Shooting with a truncated series for a quadratic-plus-quartic potential in three dimensions

(a) A particle in three dimensions has H = −∇² + V with V = r⁴/10 + r² (ħ²/2m = 1). E₀ is its lowest energy with angular momentum ℓ = 1. Enclose E₀ with a few terms of a Taylor series.
(b) As in (a), with V = r⁴/10 + 4r².

(a) Writing ψ = rYf(r), with Y a spherical harmonic, makes f a radial function in 5 dimensions, with ∇²f = f″ + 4f′/r and weight r⁴.

Solve (H − E)Pφ = 0 by a series P = Σcₙrⁿ with c₀ = 1, and cut it off, leaving (H − E)Pφ = Rφ. If P > 0 and R ≥ 0, Barta's inequality gives E₀ ≥ E. If R ≤ 0 up to a first zero of P, then Pφ cut off there is a trial state, and E₀ ≤ E.

With E = 11/2 and φ = e^(−3r²/4), n(n + 3)cₙ = (3n − 4)cₙ₋₂ − (5/4)cₙ₋₄ + (1/10)cₙ₋₆. So c₂ = 2/10 = 1/5 and c₄ = (8/5 − 5/4)/28 = 1/80. Stopping there,
  P = r⁴/80 + r²/5 + 1 > 0
  R = r⁸/800 + 7r⁶/1600 + r⁴/40 ≥ 0
so E₀ ≥ 11/2 = 5.5.

With E = 6 and φ = e^(−r²/2), n(n + 3)cₙ = (2n − 5)cₙ₋₂ + (1/10)cₙ₋₆. So c₂ = (−1)/10 = −1/10, c₄ = (−3/10)/28 = −3/280 and c₆ = (−3/40 + 1/10)/54 = 1/2160. Stopping there,
  P(3) = 1 − 9/10 − 243/280 + 27/80 < 0
  −R = −r¹⁰/21600 + 3r⁸/2800 + 53r⁶/10800 = r⁸(3/2800 − r²/21600) + 53r⁶/10800 ≥ 0 up to r = 3
so E₀ ≤ 6.

So 5.50 ≤ E₀ ≤ 6.00, a gap of 8.8% of the height above the bottom of the well. Numerically (uncertified) E₀ ≈ 5.679. On the same scale the lower bound misses it by 3.2%, and the upper by 5.7%.

(b) With E = 101/10 and φ = e^(−5r²/4), n(n + 3)cₙ = (5n − 38/5)cₙ₋₂ − (9/4)cₙ₋₄ + (1/10)cₙ₋₆. So c₂ = (12/5)/10 = 6/25 and c₄ = (372/125 − 9/4)/28 = 363/14000. Stopping there,
  P = 363r⁴/14000 + 6r²/25 + 1 > 0
  R = 363r⁸/140000 − 1923r⁶/56000 + 88r⁴/625 = (363/140000)r⁴(r² − 7)² + 549r⁶/280000 + 11r⁴/800 ≥ 0
so E₀ ≥ 101/10 = 10.1.

With E = 41/4 and φ = e^(−r²), n(n + 3)cₙ = (4n − 33/4)cₙ₋₂ + (1/10)cₙ₋₆. So c₂ = (−1/4)/10 = −1/40 and c₄ = (−31/160)/28 = −31/4480. Stopping there,
  P(4) = 1 − 2/5 − 62/35 < 0
  −R = 31r⁸/44800 + r⁶/400 + 23r⁴/2560 ≥ 0 up to r = 4
so E₀ ≤ 41/4 = 10.25.

So 10.100 ≤ E₀ ≤ 10.250, a gap of 1.5% of the height above the bottom of the well. Numerically (uncertified) E₀ ≈ 10.2094. On the same scale the lower bound misses it by 1.1%, and the upper by 0.40%.